Two protons and three neutrons in the 0g9/2 shell with an attraction in J = 9 pairs alone: bounds on the lowest I = 1/2, T = 1/2 level

Two protons and three neutrons occupy one j = 9/2 orbit, a finite basis of 20 states. In MeV,
H = −n₉,
where n_J counts the pairs of angular momentum J = 0, …, 9 (isospin 1 for even J, 0 for odd). The lowest level thus has as many J = 9 pairs as its quantum numbers permit. Bound E, the lowest of the five levels with total spin I = 1/2 and isospin T = 1/2.

Bounds are rounded outwards (lower ones down, upper ones up). Gaps and percentages come from the printed numbers.

⟨H⟩ depends only on the mean n_J ≥ 0, so minimizing it under any conditions that every state obeys bounds E from below. There are 5·4/2 = 10 pairs, so E ≥ 10·(−1) = −10. Written as a sum over pairs, T² fixes Y = n₀ + n₂ + n₄ + n₆ + n₈ at T(T + 1)/2 + 3·5·3/8 = 6. Likewise I² fixes X = 2 n₁ + 6 n₂ + 12 n₃ + 20 n₄ + 30 n₅ + 42 n₆ + 56 n₇ + 72 n₈ + 90 n₉ at I(I + 1) + 5·3·j(j + 1) = 3/4 + 1485/4 = 372. These sum rules give −4.00, at n₀ = 4, n₂ = 2 and n₉ = 4.

The square of the rank-k multipole operator (k = 2, …, 9) can't be negative. Recoupled into pairs, it is G_k = 5 + 2 Σ R_k(J) n_J ≥ 0, with R_k(J) = −10(−1)^J{9/2 9/2 J; 9/2 9/2 k} (a 6j symbol). The isovector one (k ≥ 1) is G′_k = 15 + 2 (Σ_(J even) − 3 Σ_(J odd)) R_k(J) n_J ≥ 0. The SO(5) quasi-spin Casimir gives n₀ = [(5 − v)(21 − v)/4 + t(t + 1) − 3/4]/10 at seniority v and reduced isospin t. State counting allows (v, t) = (3, 1/2) and (5, 1/2), with n₀ = 9/10 and 0, so n₀ ≤ 9/10.

Of these 18 inequalities the minimum violates seven. Each step imposes the violated one that raises the bound most. Only the closest runners-up are named, and bounds come from the unrounded minima.
1. G′₁ = 15 − (198 n₀ − 570 n₁ + 174 n₂ − 450 n₃ + 118 n₄ − 234 n₅ + 30 n₆ + 78 n₇ − 90 n₈ + 486 n₉)/99 is −16.2 there. Imposing G′₁ ≥ 0 gives E ≥ −2.87, at n₀ ≈ 3.33, n₁ ≈ 1.14, n₆ ≈ 2.67 and n₉ ≈ 2.86. In its place, G₉ (which was −5.2) would give −3.57, n₀ ≤ 9/10 would give −3.79 and G₃ (which was −2.0) would give −3.88.
2. G₃ = 5 − (6006 n₀ + 4550 n₁ + 2093 n₂ − 555 n₃ − 2429 n₄ − 2709 n₅ − 1120 n₆ + 1568 n₇ + 2940 n₈ − 1764 n₉)/3003 is −0.71 there. Imposing G₃ ≥ 0 gains nothing, but moves the minimum to n₀ ≈ 2.700, n₁ ≈ 1.136, n₂ ≈ 0.7404, n₆ ≈ 2.559 and n₉ ≈ 2.864.
3. G₅ = 5 − (858 n₀ + 338 n₁ − 247 n₂ − 387 n₃ − 17 n₄ + 339 n₅ + 104 n₆ − 376 n₇ + 204 n₈ − 36 n₉)/429 is −1.25 there. Imposing G₅ ≥ 0 gains nothing, but moves the minimum to n₀ ≈ 2.24, n₁ ≈ 1.14, n₂ ≈ 1.28, n₆ ≈ 2.48 and n₉ ≈ 2.86.
4. Imposing n₀ ≤ 9/10 gains nothing, but moves the minimum to n₀ = 9/10, n₁ ≈ 1.136, n₂ ≈ 2.841, n₆ ≈ 2.259 and n₉ ≈ 2.864.
Now all 18 hold, and G₃ and G₅ are no longer tight. The linear program's multipliers give a certificate, in which no term after the first is negative in this sector. Using Σ n_J = 10,
H = −4033/1408 + (5/44) n₃ + (7/22) n₅ + (27/44) n₇ + (9/128) G′₁ + (95/176) (Y − 6) − (1/352) (X − 372) ≥ −4033/1408.
Leaving out one group at a time, the linear program falls to −3.57 without the G′_k, and can spare seniority, the even-rank G_k or the odd-rank G_k.

Trial states in this sector bound E from above. One of greatest G₂, with n_J ≈ 0.40, 0.49, 1.64, 0.46, 1.51, 1.04, 1.92, 0.15, 0.53, 1.85, gives E ≤ −1.85. The best I = 1/2, T = 1/2 vector in 356 determinants (0.2 s), with n_J ≈ 0.22, 0.37, 1.96, 0.56, 1.34, 0.80, 2.34, 0.31, 0.14, 1.96, gives E ≤ −1.95. The best vector's excess of 0.92 MeV over −2.87 comes from the certificate's terms (multiplier times value in the unrounded state), led by (9/128)·5.67 for G′₁ (43%), (7/22)·0.800 for n₅ (28%), (27/44)·0.308 for n₇ (21%) and (5/44)·0.559 for n₃ (7%). The other 1% is rounding.

For O of the form a†a†a† (T1) or a†a†a (T2), the three-body terms of O†O + OO† ≥ 0 cancel, which leaves 49 matrix conditions on the n_J, of size ≤ 10. Step 4 violates eight, above all T2 at rank 11/2 and isospin 1/2. That one implies −7 n₀ + 84 n₁ − 18 n₂ + 141 n₃ + 3 n₄ + 80 n₅ + 12 n₆ + 42 n₇ + 33 n₈ − 44 n₉ ≥ 0, where step 4 has −61, and this cut alone gives −2.84. With all 49, a minimum (uncertified) has n_J ≈ 0.90, 0.77, 3.09, 0.59, 0.72, 0.00, 0.00, 0.00, 1.29, 2.64.
conditions | E ≥ | gap | time
sum rules | −4.00 | 360% | <1 ms
linear program | −2.87 | 161% | 3 ms
+ T1 | −2.87 | 161% | 40 ms
+ T2 | −2.65 | 123% | 0.1 s
Gaps to the upper bound are shares of the 0.57 MeV of binding below −1.38, the mean energy of all T = 1/2 states. So −2.65 ≤ E ≤ −1.95 MeV, with the lower bound from the T2 row, whose own certificate isn't printed.

Nearby spins have these numbers of levels, two lower bounds and upper bound.
I | levels | linear program | + T1, T2 | E ≤
1/2 | 5 | −2.87 | −2.65 | −1.95
3/2 | 9 | −2.88 | −2.65 | −2.10
5/2 | 14 | −2.89 | −2.67 | −2.11
7/2 | 17 | −2.91 | −2.69 | −2.49
9/2 | 19 | −2.94 | −2.71 | −2.50
11/2 | 20 | −2.97 | −2.73 | −2.49
13/2 | 21 | −3.01 | −2.76 | −2.50
15/2 | 19 | −3.05 | −2.80 | −2.49
A further trial vector, of unrestricted spin, puts the lowest T = 1/2 level at or below −3.16. Run on all 19 possible spins, listed or not, the linear program leaves 21/2 ≤ I ≤ 37/2 for it, the least bound among the rest being −3.15 at I = 19/2. Adding T1 and T2 leaves I = 33/2, 35/2 or 37/2, the least bound among the rest being −3.14 at I = 31/2.